Dicke model of 20 qubits

N = 20 qubits with Pauli matrices X, Y, Z couple to an untruncated mode through q = a + a† and y = ΣXᵢ/√N. In units of a's quantum,
H = a†a + 0.25ΣZᵢ + 0.2qy.
Enclose the ground energy E over all spin sectors, and ⟨q²⟩.

Bounds and percentage ranges are rounded outwards (lower ends down, upper ends up), and product states' energies are rounded up. Gaps and percentage errors come from the printed numbers.

With |A|² = A†A, a†a = |a − a†|²/4 + q²/4 − 1/2, so the commuting coordinates x = (q, y) have the potential xᵀKx/4, with K = [1, 0.4; 0.4, 0]. The qubits' splitting is Δ = 0.5. If their total spin were an oscillator (Holstein–Primakoff), the squared frequencies would be the eigenvalues of diag(1, 0.5)(K + diag(0, 0.5)), so z² − 1.25z + 0.17 = 0 and z ≈ 0.155, 1.09. The unrounded roots estimate E as (Σ√z − 1.5)/2 − 5 ≈ −5.029823. A product state with ⟨X⟩ = 0, and each mode in its best Gaussian state, gives E ≤ −5.000000. Ritz's method on 1701 permutation-symmetric states about it gives E ≤ −5.029622, a gain of C ≈ 0.0296.

From below, subtract |A|²/4 for one operator A on each mode and each qubit, as if the ground state were a Gaussian in x.
For a: A = (a − a†) + 0.98q + 0.277y. Its commutator leaves (0.98 − 1)/2 = −0.01.
For a qubit: A = −icY + 0.711(X − y/√20) + (0.195q + 0.654y)/√20. Its own X has the weight 0.711 + (0.654 − 0.711)/20 = 0.70815, so c = 0.5/0.70815 ≈ 0.7060651 makes the commutator supply 0.25Z. In the sum over the group, Σ(X − y/√N)² = N − y² and its cross terms cancel, so the group costs 20(c² + 0.711²)/4 ≤ 5.020245.
Let W's rows be the linear forms in x that end each A. What is left of K is
K + diag(0, 0.711²) − WᵀW = [0.001575, 0.00101; 0.00101, 0.001076].
That is positive semidefinite, with the nonzero pivots 0.0016, 4.3e-4, so E ≥ −0.01 − 5.020245 = −5.030245.

With more digits, and with parts of W left out:
restriction | lower bound | gap/C | time
no x in the mode's A (adiabatic) | −5.501 | 16 | 10 ms
W diagonal | −5.242 | 7.2 | 20 ms
no q in the qubits' A | −5.044 | 0.49 | 10 ms
no y in the mode's A | −5.087 | 1.9 | 10 ms
no restriction | −5.029658 | 0.0012 | 10 ms
The oscillator estimate is too low by 0.55% to 0.68% of C.

Re-optimized squares give H + 0.01q² ≥ −5.018664 and H − 0.01q² ≥ −5.040947. Subtracting E ≤ −5.029622 and dividing shows 1.0958 ≤ ⟨q²⟩ ≤ 1.1325 in the ground state, where a's vacuum has 1.

With one thing changed, and C taken afresh in each row:
change | product state's ⟨X⟩ | its energy | oscillator estimate | E | gap/C
mode–qubit couplings × 0.25 | 0 | −5.0000000 | −5.0016770 | [−5.0016768, −5.0016764] | 2.4e-4
× 0.5 | 0 | −5.0000000 | −5.0068368 | [−5.0068299, −5.0068284] | 2.2e-4
× 0.75 | 0 | −5.0000000 | −5.0159124 | [−5.0158710, −5.0158630] | 5.0e-4
× 1.5 | 0 | −5.00000 | −5.08308 | [−5.08086, −5.08017] | 0.0086
× 2 | 0.624 | −5.153 | unstable | [−5.310, −5.261] | 0.45
each N × 4 | 0 | −20.0000000 | −20.0298227 | [−20.0297812, −20.0297718] | 3.2e-4
each N × 20 | 0 | −100.0000000 | −100.0298227 | [−100.0298159, −100.0298125] | 1.1e-4